Stability against breakup of d p p K⁻ π⁻

Five point charges move in continuous three-dimensional space, with H = Σ pᵢ²/2mᵢ + Σᵢ<ⱼ qᵢqⱼ/rᵢⱼ and ħ = 1. Particles 1 to 5 are d, p, p, K⁻, π⁻, with charges +1, +1, +1, −1, −1 and masses 17.75, 8.88, 8.88, 4.672, 1.321 in muon masses, so that energies are in muonic hartree. Only Coulomb forces act, and nothing decays. E is the bottom of the spectrum, at zero total momentum, with identical particles symmetric in space. Labels such as 14 name groups of particles. Is there a bound state, and by how much?

All bounds are rounded outwards (lower ones down, upper ones up). Percentages come from the printed numbers and, except the first trial function's, are rounded down.

By the HVZ theorem the continuum starts at the lowest breakup into two fragments. A trial energy proves binding only against lower bounds on those. A fragment with no attraction counts as 0, and a pair with attraction −g/r and ν = 1/mᵢ + 1/mⱼ has −g²/(2ν). Triples are bounded below by a verified local energy (Barta) or by their pairs, and quadruples by a splitting into triples. Upper bounds come from Gaussians or from their own breakups. Rounded outwards:
14 (d K⁻): g = 1, ν = 1/17.75 + 1/4.672, energy [−1.84926, −1.84925]
15 (d π⁻): g = 1, ν = 1/17.75 + 1/1.321, energy [−0.61475, −0.61474]
24 (p K⁻), 34: g = 1, ν = 1/8.88 + 1/4.672, energy [−1.53068, −1.53067]
25 (p π⁻), 35: g = 1, ν = 1/8.88 + 1/1.321, energy [−0.57497, −0.57496]
124 (d p K⁻), 134: [−1.87090, −1.85846], at least 0.49% below its pair 14
125 (d p π⁻), 135: [−0.65855, −0.65654], at least 6.7% below its pair 15
145 (d K⁻ π⁻): [−1.85200, −1.84925], not shown to be below its pair 14
234 (p p K⁻): [−1.62970, −1.61801], at least 5.7% below its pair 24
235 (p p π⁻): [−0.62927, −0.62737], at least 9.1% below its pair 25
245 (p K⁻ π⁻), 345: [−1.53324, −1.53067], not shown to be below its pair 24
1234 (d p p K⁻): [−2.51729, −1.85846]
1235 (d p p π⁻): [−0.99637, −0.65654]
1245 (d p K⁻ π⁻), 1345: [−2.75550, −2.44888]
2345 (p p K⁻ π⁻): [−2.49085, −2.20206]

The breakups, up to symmetry, are:
fragments | their charges | energy
235 + 14 | +1, 0 | [−2.47853, −2.47662]
1245 + 3 | 0, +1 | [−2.75550, −2.44888]
124 + 35 | +1, 0 | [−2.44587, −2.43342]
234 + 15 | +1, 0 | [−2.24445, −2.23275]
2345 + 1 | 0, +1 | [−2.49085, −2.20206]
125 + 34 | +1, 0 | [−2.18923, −2.18721]
1234 + 5 | +2, −1 | [−2.51729, −1.85846]
145 + 23 | −1, +2 | [−1.85200, −1.84925]
245 + 13 | −1, +2 | [−1.53324, −1.53067]
1235 + 4 | +2, −1 | [−0.99637, −0.65654]
123 + 45 | +3, −2 | 0
The threshold is in [−2.75550, −2.47662].

A first trial function is exp(−Σ aᵢⱼrᵢⱼ²), with a₁₄ = 3.9, a₁₅ = 0.0033, a₂₄ = a₃₄ = 0.018, a₂₅ = a₃₅ = 0.15 and the rest zero. Its kinetic energy is (3/2)Σaν ≈ (3/2)(3.9 × 0.2704 + 0.0033 × 0.8133 + 2 × 0.018 × 0.3267 + 2 × 0.15 × 0.8696) ≈ 1.995. Each ⟨1/r⟩ is √(8/(πΩ)), where Ω is the pair's resistance in a network of conductances aᵢⱼ: Ω₁₂ = Ω₁₃ = 28.66, Ω₁₄ = 0.2562, Ω₁₅ = 28.43, Ω₂₃ = 11.90, Ω₂₄ = Ω₃₄ = 28.45, Ω₂₅ = Ω₃₅ = 6.276, Ω₄₅ = 28.22. The potential energy is 2 × 0.2981 − 3.153 − 0.2993 + 0.4626 − 2 × 0.2992 − 2 × 0.6370 + 0.3004 ≈ −3.966. The total, about −1.971, is 28% short of −2.75550.

Sums of such Gaussians, symmetrized and with every aᵢⱼ locally optimized as a random search adds terms, under a growing cap on their widths, give in ball arithmetic the upper bounds U. Margins are relative, and rounded down.
Gaussians | U | margin below −2.75550 | below −2.47662 (no proof) | seconds
1 | −2.083 | −24.5% | −15.9% | 0.1
4 | −2.412 | −12.5% | −2.61% | 0.6
12 | −2.465 | −10.6% | −0.470% | 1.7
35 | −2.51221 | −8.83% | 1.43% | 3.6
100 | −2.52969 | −8.20% | 2.14% | 9.3
300 | −2.53328 | −8.07% | 2.28% | 41

The best U is 0.057 below the fragments' own upper bound, but two upper bounds prove nothing. Binding stays unproved until 1245 + 3 can be shown to lie above −2.53328. A separate splitting of H into triples gives E ≥ −3.9406, so the binding energy is at most 1.47.

In the last trial state (⟨1/r⟩ is rounded so as to raise the energy, and ⟨r⟩ is uncertified):
pairs | qᵢqⱼ | ⟨1/r⟩ | ⟨r⟩ | ⟨r⟩ of the pair alone
12, 13 | +1 | 0.82630 | 1.64 | –
14 | −1 | 3.1920 | 0.510 | 0.406
15 | −1 | 0.84277 | 1.70 | 1.22
23 | +1 | 0.54702 | 2.19 | –
24, 34 | −1 | 1.0857 | 1.59 | 0.490
25, 35 | −1 | 0.91553 | 1.66 | 1.30
45 | +1 | 0.77117 | 1.75 | –